Effective mass along ∇z from the ground state's density, in a body-centred tetragonal lattice with space group I4̄2d

In the infinite continuum, H = −∇² + (∇²√ρ)/√ρ has ground state √ρ, where

ρ = 1 − 0.3 C₁
C₁ = cos(2x + y) cos z − cos(2x − y) sin z + cos(x + 2y) sin z + cos(x − 2y) cos z

The coordinates are the phases of the reciprocal basis vectors, in which ∇² = ∂x² + ∂y² + 0.75∂z². For small k along ∇z the lowest band is φ|k|². Bound φ = m/m*, which is also a mean-field condensate's superfluid fraction at this density.

Bounds are rounded outwards (lower ones down, upper ones up). Percentages come from the printed numbers.

For periodic u, the state √ρ exp(iκ(z + u)) has energy κ²J, where J = ⟨ρ|∇(z + u)|²⟩ is a mean over the cell. The best u is exact to order κ², so φ = min J/0.75. Subdividing the cell proves 0.25 ≤ ρ ≤ 1.75, so φ ≥ 0.25. By Cauchy–Schwarz, any conserved current also gives a lower bound. A uniform one gives φ ≥ 1/⟨1/ρ⟩ ≥ 0.89, and straight streamlines (Leggett) the mean of each line's harmonic mean, φ ≥ 0.89. At fixed z, ρ averages to 1, so no u(z) improves on φ ≤ 1.

Any u has a residual r = ∇·ρ∇(z + u), and correcting it would lower J by exactly ⟨r (−∇·ρ∇)⁻¹ r⟩. Replacing ρ there by its extremes puts the minimum between J − R/0.25 and J − R/1.75, where R = ⟨r (−∇²)⁻¹ r⟩. These seven waves are needed, with −∇²f = tf:

wave | t | mean square
f₁ = cos(2x + y) sin z + cos(2x − y) cos z − cos(x + 2y) cos z + cos(x − 2y) sin z | 5.75 | 1
f₂ = sin x sin y cos 2z | 5 | 1/8
f₃ = cos 2x cos 2z − cos 2y cos 2z | 7 | 1/2
f₄ = cos 3x cos y sin 2z + cos x cos 3y sin 2z | 13 | 1/4
f₅ = cos 4x cos 2z − cos 4y cos 2z | 19 | 1/2
f₆ = sin 3x sin 3y cos 2z | 21 | 1/8
f₇ = sin 4x sin 2y sin 2z − sin 2x sin 4y sin 2z | 23 | 1/4

∇z·∇C₁ = −0.75 f₁. So u = 0 has r = 0.225 f₁ and R = 0.225²×1/5.75 ≈ 0.008804, giving 0.953 ≤ φ ≤ 0.994. Next vary u in f₁.

−∇·(C₁∇f₁) = −(5/2) f₂ − (7/4) f₃ + (13/2) f₄ + (19/4) f₅ + (21/2) f₆ − (23/4) f₇

With coefficient c₁, J = 0.75 − 0.45 c₁ + 5.75 c₁². Near its minimum, u = 0.039 f₁ has J ≈ 0.74120 and
r = 0.00075 f₁ − 0.02925 f₂ − 0.020475 f₃ + 0.07605 f₄ + 0.055575 f₅ + 0.12285 f₆ − 0.067275 f₇.
Then R ≈ 0.000383 (its largest parts being 29% from f₄, 23% from f₆ and 21% from f₅), so 0.9862 ≤ φ ≤ 0.9880. The best u has the symmetry of ∇z·∇ρ, and all such waves up to a cutoff give:

symmetrized waves in u | J/0.75 ≤ | φ ≥ | φ ≤ | width/(1 − φ) | time
5 with t ≤ 5.75 | 0.9883 | 0.9862 | 0.9880 | 15% | 2 ms
12 with t ≤ 11.75 | 0.9882 | 0.9863 | 0.9880 | 14% | 5 ms
28 with t ≤ 20 | 0.98792 | 0.98706 | 0.98780 | 6.0% | 0.7 ms
64 with t ≤ 35.75 | 0.987680 | 0.987631 | 0.987673 | 0.34% | 0.9 ms
142 with t ≤ 61 | 0.9876655 | 0.9876588 | 0.9876645 | 0.046% | 2 ms
314 with t ≤ 102 | 0.98766333 | 0.98766287 | 0.98766327 | 0.0032% | 14 ms
513 with t ≤ 143 | 0.98766319 | 0.98766313 | 0.98766318 | 0.00041% | 32 ms

So 1.01249091 ≤ m*/m ≤ 1.01249097. Second order in ρ − 1 gives 1 − 0.008804/0.75, which is provably too high, by about 4.8% of 1 − φ. Along ∇x, φ lies in [0.9585, 0.9586], so that direction is heavier.

Changing the modulation gives:

ρ | second order | certified φ
1 − 0.15 C₁ | 0.9971 | [0.9970, 0.9971]